Extinction rate of a population with dormancy

Each site of an infinite chain is empty (0) or holds a particle (active, A, or dormant, D). Strings of adjacent sites change as follows:
A → 0 at rate 1
A → D at rate 2
D → A at rate 1
A0 → AA and 0A → AA at rate 0.5 each
AD → AA and DA → AA at rate 0.25 each
AA → AD and AA → DA at rate 1 each
Bound the gap α above the empty state: the supremum of the rates at which the mean particle number decays exponentially from every finite start.

Bounds are rounded outwards (lower ones down, upper ones up). The percentage width comes from the printed bounds.

Let [w] count the occurrences of a pattern w, with * for any site, and let a prime denote the expected rate of change. Empty sites can be eliminated, as in [A0] = [A] − [AA] − [AD]. Then
[A]′ = −2[A] + [D] − 3[AA] − 0.25[AD] − 0.25[DA]
[D]′ = 2[A] − [D] + 2[AA] − 0.25[AD] − 0.25[DA]
[AA]′ = [A] − 9[AA] + 0.75[AD] + 0.75[DA] + [A*A] − 3[AAA] − 0.5[ADA]
[AD]′ = 3[AA] − 4.25[AD] + [DD] + 0.5[A*D] + [AAA] − 1.5[AAD] − 0.25[ADA] − 0.25[ADD]
[DA]′ = 3[AA] − 4.25[DA] + [DD] + [AAA] − 0.25[ADA] + 0.5[D*A] − 1.5[DAA] − 0.25[DDA]
[DD]′ = 2[AD] + 2[DA] − 2[DD] + [AAD] − 0.25[ADD] + [DAA] − 0.25[DDA]

Lower bounds. These equations need not close. It is enough to find a combination F, at least a multiple of the particle number, with F′ ≤ −γF in every finite configuration; then α ≥ γ.
- F = [A] + [D] has F′ = −[AA] − 0.5[AD] − 0.5[DA]. On the configurations A, D, AA, AD, DA, DD, −F′/F is 0, 0, 0.50, 0.25, 0.25, 0. In general −F′ = [AA] + 0.5[AD] + 0.5[DA] ≥ 0, which does not show decay.
- F = 45[A] + 50[D] − 15[AA] − 17[AD] − 17[DA] − 18[DD] = 29[A] + 32[D] + 16[0A] + 17[0D] + [AA] + [D0] has F′ = −5[A] − 5[D] − 2[AA] + 1.25[AD] + 1.25[DA] + 2[DD] − 15[A*A] − 8.5[A*D] + 11[AAA] + 7.5[AAD] + 16[ADA] + 8.75[ADD] − 8.5[D*A] + 7.5[DAA] + 8.75[DDA]. On the configurations A, D, AA, AD, DA, DD, −F′/F is 0.11, 0.10, 0.16, 0.11, 0.11, 0.10. In general −F′ − 0.09F = 0.89[A] + 0.12[D] + 0.38[0D] + 3.47[AA] + 0.06[0A0] + 0.06[0AD] + 0.34[0DA] + 15[A0A] + 8.5[A0D] + 3.94[AAA] + [AAD] + 0.66[AD0] + 0.41[ADD] + 8.5[D0A] + 0.94[DAA] + 0.09[DDA] ≥ 0, so α ≥ 0.09.

Upper bounds. Ending the process once its particles span more than 2 sites only speeds the decay. The shapes A, D, AA, AD, DA, DD then have the generator G = [[−4,2,1,0,0,0], [1,−1,0,0,0,0], [2,0,−9,3,3,0], [0,1,1.25,−4.75,0,2], [0,1,1.25,0,−4.75,2], [0,0,0,1,1,−2]]. The vector f = (52, 70, 55, 63, 63, 72) has −Gf = (13, 18, 13, 16.5, 16.5, 18) ≤ 0.262f, so α ≤ 0.262. Widths 1, 2, 3, 5, 7 with f optimized give 0.439, 0.256, 0.181, 0.133, 0.1202 (the last in 2 s).

An F with F′ ≥ −γF likewise gives α ≤ γ. Linear programs over the patterns up to each length, verified in integers, give:
length | α ≥ | α ≤ | seconds
1 | none | 0.314 | 0.2
2 | 0.106 | 0.166 | 0.2
3 | 0.1135 | 0.136 | 0.2
4 | 0.1148 | 0.1251 | 0.8
5 | 0.1150 | 0.1202 | 9

So 0.1150 ≤ α ≤ 0.1202, a width of 4.3% of the upper bound. Of the lengths tried, 2 is the first to prove exponential extinction.